Quantum bond vibrations in a C₁₈H₁₄⁺ skeleton with one five-membered ring, one six-membered ring and one seven-membered ring

In a Su–Schrieffer–Heeger model without Coulomb terms, 17 π electrons in all, each of spin ½, move on 18 carbon atoms, bonded along 1–2–3–4–5–6–7–8–3, 5–13–12–11–10–9–6, 12–14–15–16–17–18–14. The one-electron matrix h has −t on each of the 20 bonds, and each t is the coordinate of its own untruncated oscillator, with the potential (t − 1)²/κ and the quantum ω. In units of an unstrained bond's hopping, κ = 0.6 and ω = 0.1. Enclose the ground energy E, counted from the free oscillators' zero-point energy.

Bounds are rounded outwards (lower ones down, upper ones up), and both terms of a bond's energy are rounded so as to lower it. The tables' gaps come from the printed numbers.

At t = 1, det(x + h) = (x − 1)(x² + x − 1)(x¹⁵ − 18x¹³ − x¹² + 127x¹¹ + 14x¹⁰ − 447x⁹ − 73x⁸ + 826x⁷ + 175x⁶ − 768x⁵ − 190x⁴ + 309x³ + 76x² − 40x − 9). The occupied Hückel levels are −2.388, −2.169, −1.803, −1.496, −1.360, −1.000, −0.713, −0.618, −0.479, the last singly, which before rounding give −23.572. A Lewis structure that doubles 1–2, 3–4, 5–13, 6–9, 7–8, 10–11, 12–14, 15–16, at t = 1.6, gives E ≤ −8·2.6 = −20.8.

At any geometry the electrons' energy is at least −tr|X| − μ, with X = h − μ, and tr|X| ≤ tr(A + XA⁻¹X)/2 for every matrix A > 0. That is quadratic in the t's, so H lies above a set of softened harmonic oscillators. For μ = 0 and a diagonal A, each atom adds −A/2. A bond gains −ct², with c the mean of 1/A on its two atoms, and its ground energy is −c/(1 − κc) + (ω/2)(√(1 − κc) − 1).
A = 2.1, as in McClelland's bound, gives E ≥ −18·1.05 − 20(0.6667 + 0.0078) = −32.39. Better, take A = 1.5 on the one atom with one bond, 2 on the twelve atoms with two bonds and 2.4 on the five atoms with three bonds:
one bond of type 1–2: c = 7/12, 1 − κc = 13/20, energy −0.8975 − 0.0097
six bonds of type 2–2: c = 1/2, 1 − κc = 7/10, energy −0.7143 − 0.0082
eleven bonds of type 2–3: c = 11/24, 1 − κc = 29/40, energy −0.6322 − 0.0075
two bonds of type 3–3: c = 5/12, 1 − κc = 3/4, energy −0.5556 − 0.0067
So E ≥ −(1·1.5 + 12·2 + 5·2.4)/2 − 1·0.9072 − 6·0.7225 − 11·0.6397 − 2·0.5623 = −32.1535.

From above, relaxing the bonds to t = 1 + κp, with p the bond order, moves the levels to −3.19, −2.90, −2.45, −2.02, −1.87, −1.40, −1.07, −0.98, −0.57, at an elastic cost of 4.386. From the unrounded levels, that determinant gives E ≤ −27.925, and mixing in states with one phonon and one electron–hole pair gives E ≤ −27.991 (30 ms). The tables give upper minus lower bound relative to the upper bound's gain over Hückel, here 4.419. The choice A = |X|, with μ at the Fermi level, makes the inequality exact at one geometry, but here μ lies on the half-filled level, so |X| is singular. The first two rows are worked above, and the last bound is a separate certificate with a full matrix A.
A | E ≥ | gap
a number | −32.39 | 100%
by number of bonds | −32.1535 | 94%
optimized (40 ms) | −28.412 | 9.5%

The optimized A leaves frequencies of 0.22 to 0.85 times ω. Against the determinant it loses 0.487, 35% of that in the potential's minimum and 65% in zero-point energy, while the phonon admixture gains 0.066. Uncertified:
bonds | relaxed t | mean t in the lower bound
1–2 | 1.56 | 1.55
2–3 | 1.22 | 1.22
3–4 | 1.40 | 1.40
3–8, 6–7 | 1.33 | 1.32
4–5 | 1.33 | 1.33
5–6 | 1.28 | 1.28
5–13 | 1.35 | 1.34
6–9 | 1.34 | 1.34
7–8 | 1.44 | 1.44
9–10 | 1.38 | 1.38
10–11 | 1.41 | 1.40
11–12 | 1.31 | 1.32
12–13 | 1.34 | 1.35
12–14 | 1.30 | 1.27
14–15, 14–18 | 1.28 | 1.30
15–16, 17–18 | 1.48 | 1.42
16–17 | 1.25 | 1.30

one change | range of relaxed t | E ≥, optimized A | E ≤ | gap
ω = 0.03 | as above | −28.180 | −27.946 | 5.3%
ω = 0.3 | as above | −28.984 | −28.097 | 20%
ω = 0.5 | as above | −29.487 | −28.184 | 28%
ω = 1 | as above | −30.613 | −28.352 | 47%
κ = 0.1 | 1.04 to 1.09 | −24.428 | −24.307 | 16%
κ = 0.2 | 1.08 to 1.18 | −25.236 | −25.043 | 13%
κ = 0.3 | 1.12 to 1.27 | −26.034 | −25.779 | 12%
κ = 1.2 | 1.38 to 2.14 | −33.177 | −32.440 | 8.3%
κ = 1.5 | 1.44 to 2.43 | −35.576 | −34.680 | 8.1%